A Delsarte–Yudin test of the roots of D₇ as a ground state of 1/r⁶ on S⁶

N = 84 classical particles lie on the unit sphere in ℝ⁷, and r is the chord between two. The energy E sums 1/r⁶ over all 3486 pairs, and E₀ is its minimum. The candidate is the vectors in ℝ⁷ with 2 entries ±1 and any others 0, normalized.

Bounds are rounded outwards (lower ones down, upper ones up). Unlike other decimals, differences from a bound (also as percentages) use its printed value.

A vector that shares j nonzero positions with a given one, i of them with the opposite sign, can be chosen in C(2, j) C(j, i) C(5, 2 − j) 2^(2 − j) ways, and the inner product is (j − 2i)/2.

With t = x·y = 1 − r²/2, a pair has f(t) = 1/(2 − 2t)³. The zonal polynomials of S⁶ are P₁ = t, P₂ = (7t² − 1)/6, P₃ = (3t³ − t)/2, P₄ = (33t⁴ − 18t² + 1)/16, P₅ = (143t⁵ − 110t³ + 15t)/48, P₆ = (143t⁶ − 143t⁴ + 33t² − 1)/32, … Decimals are calculated from unrounded values, and then rounded.
t | partners n | f | P₂ | P₃ | P₄ | P₅
−1 | 1 | 1/64 | 1 | −1 | 1 | −1
−1/2 | 20 | 1/27 | 1/8 | 1/16 | −23/256 | 19/512
0 | 42 | 1/8 | −1/6 | 0 | 1/16 | 0
1/2 | 20 | 1 | 1/8 | −1/16 | −23/256 | −19/512
So E/N = ½ Σ n f = 44939/3456. The candidate's structure factors S_k = 1 + Σ n P_k are S₁ = 0, S₂ = 0, S₃ = 0, S₄ = 33/32, S₅ = 0, S₆ = 351/256, so it's a 3-design. Any configuration's S_k are sums of squares, and for h = Σ c_k P_k,
2E/N = 84c₀ − h(1) + Σ n (f − h) + Σ_(k≥1) c_k S_k.
A bound needs h ≤ f and c₁, c₂, … ≥ 0.

Interpolating f at its own −1, −1/2, −1/2, 0, 0, 1/2, 1/2 gives Newton coefficients 1/64, 37/864, 1/16, 61/432, 107/432, 247/216, 145/36, and h = 6553/14784 + (11753/7128) P₁ + (898525/288288) P₂ + (4270/1053) P₃ + (1090/297) P₄ + (3104/1287) P₅ + (1160/1287) P₆. It proves E₀/N ≥ 10.49, and misses the candidate by (c₄S₄ + c₆S₆)/2 ≈ 2.51.

In an ideal 5-design, the 83 partners would have Σt = −1, Σt² = 11, Σt³ = −1, Σt⁴ = 3, Σt⁵ = −1. Gauss quadrature puts them at the roots of 21t³ + 9t² − 5t − 1, that is at −0.6765, −0.1689, 0.4168, with weights 9.74, 42.59, 30.67. Let h touch f nearby. The divided differences of f at −2/3, −2/3, −1/5, −1/5, 2/5, 2/5 are
order 0: 27/1000, 27/1000, 125/1728, 125/1728, 125/216, 125/216
order 1: 243/5000, 1399/14400, 625/3456, 4375/5184, 625/216
order 2: 2497/24000, 1033/5760, 34375/31104, 53125/15552
order 3: 1549/9600, 8999/10368, 359375/93312
order 4: 11447/17280, 86995/31104
order 5: 20747/10368
Newton's products expand as
t + 2/3 = 2/3 + P₁
(t + 2/3)² = 37/63 + (4/3) P₁ + (6/7) P₂
(t + 2/3)²(t + 1/5) = 97/315 + (47/45) P₁ + (46/35) P₂ + (2/3) P₃
(t + 2/3)²(t + 1/5)² = 332/1575 + (182/225) P₁ + (7738/5775) P₂ + (52/45) P₃ + (16/33) P₄
(t + 2/3)²(t + 1/5)²(t − 2/5) = 82/2625 + (6868/37125) P₁ + (4548/9625) P₂ + (6398/8775) P₃ + (64/99) P₄ + (48/143) P₅
So h = 0.37234 + 1.2619 P₁ + 2.1344 P₂ + 2.3321 P₃ + (517963/320760) P₄ + (20747/30888) P₅. The slack f − h = (1/10368)(t + 2/3)²(t + 1/5)²(t − 2/5)²(27227 − 47074t + 20747t²)/(1 − t)³ is nonnegative on [−1, 1). Hence E₀/N ≥ (84c₀ − h(1))/2 ≈ (84 × 0.37234 − 50323/6000)/2, and
11.44 ≤ E₀/N ≤ 13.01.

These bounds differ by 1.57, which is 12% of the upper bound. Of the slack, 5.1% comes from t = −1, 2.1% from t = −1/2, 10.1% from t = 0, 29.3% from t = 1/2 and 53.4% from S₄. The candidate is not a ground state: numerical descent reaches a verified E/N ≤ 11.74, which is below the candidate's E/N by 1.26, or 80% of the gap. So 11.44 ≤ E₀/N ≤ 11.74.

Lower degrees give 5.0 (degree 1, contacts at −0.012), 6.8 (degree 2, contacts at −1, 0.122), 9.9 (degree 3, contacts at −0.404, 0.325) and 10.9 (degree 4, contacts at −1, −0.292, 0.381).